A one-dimensional cluster ABCD with contact forces

The real line holds one particle A of mass 2, one particle B of mass 4, one particle C of mass 1 and one particle D of mass 1. H = Σpᵢ²/2mᵢ + Σgᵢⱼδ(xᵢ − xⱼ) over six pairs (ħ = 1), where g(AB) = −3, g(AC) = −2, g(AD) = −4, g(BC) = −2, g(BD) = −1 and g(CD) = 0. Is ABCD stable, and where is the bottom E of its spectrum?

Decimal bounds, including those on the margin of stability, are rounded outwards (lower ones down, upper ones up). Percentages come from the printed bounds.

A pair of reduced mass μ has the cusp exp(−κ|x|), with κ = −μg: κ(AB) = 3 × 4/3 = 4, κ(AC) = 2 × 2/3 = 4/3, κ(AD) = 4 × 2/3 = 8/3, κ(BC) = 2 × 4/5 = 8/5, κ(BD) = 1 × 4/5 = 4/5 and κ(CD) = 0 × 1/2 = 0. So AB is bound at −½ × 4 × 3 = −6, AC is bound at −½ × 4/3 × 2 = −4/3, AD is bound at −½ × 8/3 × 4 = −16/3, BC is bound at −½ × 8/5 × 2 = −8/5 and BD is bound at −½ × 4/5 × 1 = −2/5.

Hall–Post: the internal kinetic energy is the sum of the pairs' relative ones with weights (mᵢ + mⱼ)/8, and each weight divides that pair's energy. That gives E ≥ −6/(3/4) − (4/3)/(3/8) − (16/3)/(3/8) − (8/5)/(5/8) − (2/5)/(5/8) = −1304/45 ≥ −28.9778.

Barta: E is at least the least Hψ/ψ of any positive ψ. The product ψ of the six cusps cancels every δ, and decays in each gap at the rate a = Σκ of the pairs spanning it. With vᵢ = −∂ᵢ ln ψ/mᵢ, the twelve orderings up to reflection have
ordering | a | v | Hψ/ψ = −Σ½mv² | probability, rounded to sum to 1
ABCD | 8, 32/5, 52/15 | −4, 2/5, 44/15, 52/15 | −5992/225 | 0.0653
ABDC | 8, 32/5, 44/15 | −4, 2/5, 52/15, 44/15 | −5992/225 | 0.0772
ACBD | 8, 124/15, 52/15 | −4, −4/15, 6/5, 52/15 | −5608/225 | 0.0506
ACDB | 8, 124/15, 32/5 | −4, −4/15, 28/15, 8/5 | −5152/225 | 0.0274
ADBC | 8, 92/15, 44/15 | −4, 28/15, 4/5, 44/15 | −5248/225 | 0.0806
ADCB | 8, 92/15, 32/5 | −4, 28/15, −4/15, 8/5 | −5152/225 | 0.0369
BACD | 32/5, 32/5, 52/15 | −8/5, 0, 44/15, 52/15 | −3472/225 | 0.0817
BADC | 32/5, 32/5, 44/15 | −8/5, 0, 52/15, 44/15 | −3472/225 | 0.0965
BCAD | 32/5, 92/15, 52/15 | −8/5, 4/15, 4/3, 52/15 | −2912/225 | 0.0852
BDAC | 32/5, 124/15, 44/15 | −8/5, −28/15, 8/3, 44/15 | −4112/225 | 0.0747
CABD | 44/15, 124/15, 52/15 | −44/15, −8/3, 6/5, 52/15 | −4568/225 | 0.1380
CBAD | 44/15, 92/15, 52/15 | −44/15, −4/5, 4/3, 52/15 | −3008/225 | 0.1859
The least value, in ABCD and ABDC, proves E ≥ −5992/225 ≥ −26.6312. The probabilities go as 1/Πa, and averaging with their unrounded values gives E ≤ −141904/7503 ≤ −18.9129.

The v need not be a gradient. Squaring ∂ᵢ + mᵢvᵢ proves E ≥ −max Σ½mv² whenever the separation speeds of two neighbours, before and after their exchange, add up to at least −2g: 6 for AB, 4 for AC, 8 for AD, 4 for BC, 2 for BD and 0 for CD. The optimum rounds to this, with v reversed and negated in mirror images.
ordering | v | Σ½mv²
ABCD | −3.32, 0.23, 2.7, 3.04 | 19.394
ABDC | −3.4, 0.33, 2.91, 2.57 | 19.3143
ACBD | −3.5, −0.42, 1.11, 3.01 | 19.33245
ACDB | −3.68, −0.27, 1.44, 1.54 | 19.35885
ADBC | −3.65, 1.36, 0.78, 2.79 | 19.35615
ADCB | −3.65, 1.31, −0.4, 1.59 | 19.31675
BACD | −1.94, 0.51, 2.99, 3.76 | 19.32615
BADC | −1.9, 0.37, 3.83, 3.06 | 19.37315
BCAD | −1.86, −0.03, 1.49, 4.53 | 19.4002
BDAC | −1.65, −1.91, 2.63, 3.22 | 19.37015
CABD | −3.28, −2.36, 1.14, 3.4 | 19.328
CBAD | −3.21, −1.04, 1.46, 4.45 | 19.3481
In CBAD, for instance, CB has 2.17 + 1.83 = 4 with BCAD, BA has 2.5 + 3.5 = 6 with CABD and AD has 2.99 + 5.01 = 8 with CBDA. Hence E ≥ −19.4002.

For an upper bound, let the rate in a gap depend freely on the two groups that it separates: a = 7.5 for A–BCD, 6.8 for B–ACD, 3 for C–ABD, 3.7 for D–ABC, 6.4 for AB–CD, 8.2 for AC–BD and 6.6 for AD–BC.
ordering | probability | v | Σ½mv² | contacts Σga
ABCD | 0.0708 | −3.75, 0.275, 2.7, 3.7 | 24.70 | −22.5 − 12.8 = −35.3
ABDC | 0.0873 | −3.75, 0.275, 3.4, 3 | 24.49 | −22.5 − 6.4 = −28.9
ACBD | 0.0552 | −3.75, −0.7, 1.125, 3.7 | 23.68 | −15 − 16.4 − 3.7 = −35.1
ACDB | 0.0301 | −3.75, −0.7, 1.4, 1.7 | 21.07 | −15 − 6.8 = −21.8
ADBC | 0.0846 | −3.75, 0.9, 0.9, 3 | 20.59 | −30 − 6.6 − 6 = −42.6
ADCB | 0.0373 | −3.75, 0.9, −0.2, 1.7 | 20.27 | −30 − 13.6 = −43.6
BACD | 0.0780 | −1.7, 0.2, 2.7, 3.7 | 16.31 | −20.4 − 12.8 = −33.2
BADC | 0.0963 | −1.7, 0.2, 3.4, 3 | 16.10 | −20.4 − 25.6 = −46
BCAD | 0.0757 | −1.7, 0.2, 1.45, 3.7 | 14.75 | −13.6 − 13.2 − 14.8 = −41.6
BDAC | 0.0751 | −1.7, −1.4, 2.6, 3 | 18.02 | −6.8 − 32.8 − 6 = −45.6
CABD | 0.1381 | −3, −2.6, 1.125, 3.7 | 20.64 | −6 − 24.6 − 3.7 = −34.3
CBAD | 0.1715 | −3, −0.9, 1.45, 3.7 | 15.07 | −6 − 19.8 − 14.8 = −40.6
The unrounded entries give E ≤ −19.0878, and sums of 3, 8 and 24 such functions give −19.1241, −19.1775 and −19.1962 (1.1 s).

Against E ≤ −19.1962, relative gaps are 51% for Hall–Post, 39% for Barta and 0.80% for the unrounded v, whose bound is −19.3502 (30 ms). Uncertified, the optimum's multipliers (and the trial state) give probability 0.151 (0.163) to CBAD, 0.139 (0.138) to CABD and 0.089 (0.094) to BADC, the trial state's three likeliest orderings, while ⟨δ⟩ is 4.69 (4.64) for AB, 2.35 (2.31) for AC, 3.15 (3.10) for AD, 2.45 (2.46) for BC, 2.43 (2.51) for BD and 1.54 (1.58) for CD.

The same bound on the fragments gives thresholds of at least −14.0648 for C + ABD, at least −11.1082 for D + ABC, −104/15 for AD + BC, at least −6.7949 for B + ACD, −6 for AB + CD, at least −2.0132 for A + BCD and −26/15 for AC + BD. So ABCD is stable, by at least 5.1314, or about 27% of |E|.